Driven two-photon Jaynes–Cummings model with a Kerr term: which of two sectors lies lower

A doublet (σz = ±1, σ₊ = σ₋† = |↑⟩⟨↓|) couples to an untruncated oscillator a. In units of a's quantum,
H = a†a + 0.5σz + 0.25a†²a² + 0.1(a²σ₊ + a†²σ₋) + 0.5(σ₊ + σ₋).
E₁ is the lowest energy among the states that H connects to |0,↓⟩ (no quanta), and E₂ the same for |1,↓⟩. Enclose E₂ − E₁.

Bounds are rounded outwards (lower ones down, upper ones up), and pivots are rounded down. Gaps come from the printed numbers.

First sector. a²σ₊ annihilates |0,↓⟩, and σ₊ and a†²σ₋ alternately generate |0,↓⟩, |0,↑⟩, |2,↓⟩, |2,↑⟩, |4,↓⟩, …. In this chain d(n) = ⟨n|H|n⟩ and β(n) = ⟨n−1|H|n⟩², counting sites from 0.
|2j,↓⟩: d(2j) = 2j − 0.5 + 0.25(2j)(2j−1) = j² + 1.5j − 0.5, β(2j) = 0.01(2j)(2j−1).
|2j,↑⟩: d(2j+1) = 2j + 0.5 + 0.25(2j)(2j−1) = j² + 1.5j + 0.5, β(2j+1) = 0.25.
Thus d = −0.5, 0.5, 2, 3, 6.5, 7.5, 13, 14, … and β = 0, 0.25, 0.02, 0.25, 0.12, 0.25, 0.3, 0.25, ….

Second sector. a²σ₊ annihilates |1,↓⟩, and σ₊ and a†²σ₋ alternately generate |1,↓⟩, |1,↑⟩, |3,↓⟩, |3,↑⟩, |5,↓⟩, ….
|2j+1,↓⟩: d(2j) = (2j+1) − 0.5 + 0.25(2j+1)(2j) = j² + 2.5j + 0.5, β(2j) = 0.01(2j+1)(2j).
|2j+1,↑⟩: d(2j+1) = (2j+1) + 0.5 + 0.25(2j+1)(2j) = j² + 2.5j + 1.5, β(2j+1) = 0.25.
Thus d = 0.5, 1.5, 4, 5, 9.5, 10.5, 17, 18, … and β = 0, 0.25, 0.06, 0.25, 0.2, 0.25, 0.42, 0.25, ….

In the first sector, ψ = (50, −21, 1) has Σψ² = 2942 and Σdψ² = −1250 + 220.5 + 2 = −1027.5, and the links subtract 2(1050√0.25 + 21√0.02) ≥ 1055.9, so ⟨H⟩ ≤ (−1027.5 − 1055.9)/2942 ≤ −0.708. For any weight q > 0, a link can lower the energy by at most qψ(n)² + (β/q)ψ(n−1)², by a completed square. So H ≥ diag R, with R(n) = d(n) − q(n) − β(n+1)/q(n+1) and q(0) = 0. In the second sector, q(2j) = 2j+1 and q(2j+1) = 4 give, for n ≥ 1,
R(2j) = j² + 2.5j + 0.5 − (2j+1) − 0.0625 = j² + 0.5j − 0.5625,
R(2j+1) = j² + 2.5j + 1.5 − 4 − 0.01(2j+2) = j² + 2.48j − 2.52.
Beyond site 3, R(n) ≥ R(4) = 4.4375 ≥ x = 0.289, so there the pivots of H − x, eliminated inwards by p(n) = d(n) − x − β(n+1)/p(n+1), are at least q(n). From q(4) = 5, rounding down:
p(3): 4.711 − 0.2/5 → 4.671
p(2): 3.711 − 0.25/4.671 → 3.657
p(1): 1.211 − 0.06/3.657 → 1.194
p(0): 0.211 − 0.25/1.194 → 0.001
All are positive, so E₂ ≥ 0.289 > −0.708 ≥ E₁.

Conversely, for E₂, ψ = (50, −21, 1) has Σψ² = 2942 and Σdψ² = 1250 + 661.5 + 4 = 1915.5, and the links subtract 2(1050√0.25 + 21√0.06) ≥ 1060.2, so ⟨H⟩ ≤ (1915.5 − 1060.2)/2942 ≤ 0.291. For E₁, q(2j) = 1.25(2j) and q(2j+1) = 2.5 give
R(2j) = j² + 1.5j − 0.5 − 1.25(2j) − 0.1 = j² − j − 0.6,
R(2j+1) = j² + 1.5j + 0.5 − 2.5 − 0.008(2j+1) = j² + 1.484j − 2.008.
Beyond site 3, R(n) ≥ R(4) = 1.4 ≥ x = −0.71, and from q(4) = 5:
p(3): 3.71 − 0.12/5 → 3.686
p(2): 2.71 − 0.25/3.686 → 2.642
p(1): 1.21 − 0.02/2.642 → 1.202
p(0): 0.21 − 0.25/1.202 → 0.002
Hence 0.997 ≤ E₂ − E₁ ≤ 0.291 + 0.71 = 1.001.

With more digits, and the two gaps' sum relative to the splitting of about 0.999:
last site kept | E₁ | E₂ | both gaps/splitting | decided | time
1 | [−0.7083, −0.7071] | [0.2899, 0.2929] | 0.0042 | yes | 8 ms
2 | [−0.708235, −0.708193] | [0.290459, 0.290502] | 8.5e-5 | yes | 5 ms
3 | [−0.70822117, −0.70822097] | [0.29046582, 0.29046613] | 5.1e-7 | yes | 7 ms
So 0.99868679 ≤ E₂ − E₁ ≤ 0.99868730 from the last row, against 1 without the coupling. The last row's upper states have ⟨a†a⟩ ≈ 8.63e-4 and ⟨σz⟩ ≈ −0.705, against ⟨a†a⟩ ≈ 1.00 and ⟨σz⟩ ≈ −0.701 (uncertified).

With the couplings scaled by λ:
λ | E₂ − E₁
0.25 | [0.9999, 1.0000]
0.5 | [0.9998, 0.9999]
0.75 | [0.9994, 0.9995]
1 | [0.9986, 0.9987]
1.25 | [0.9973, 0.9974]
1.5 | [0.9956, 0.9957]
2 | [0.9905, 0.9906]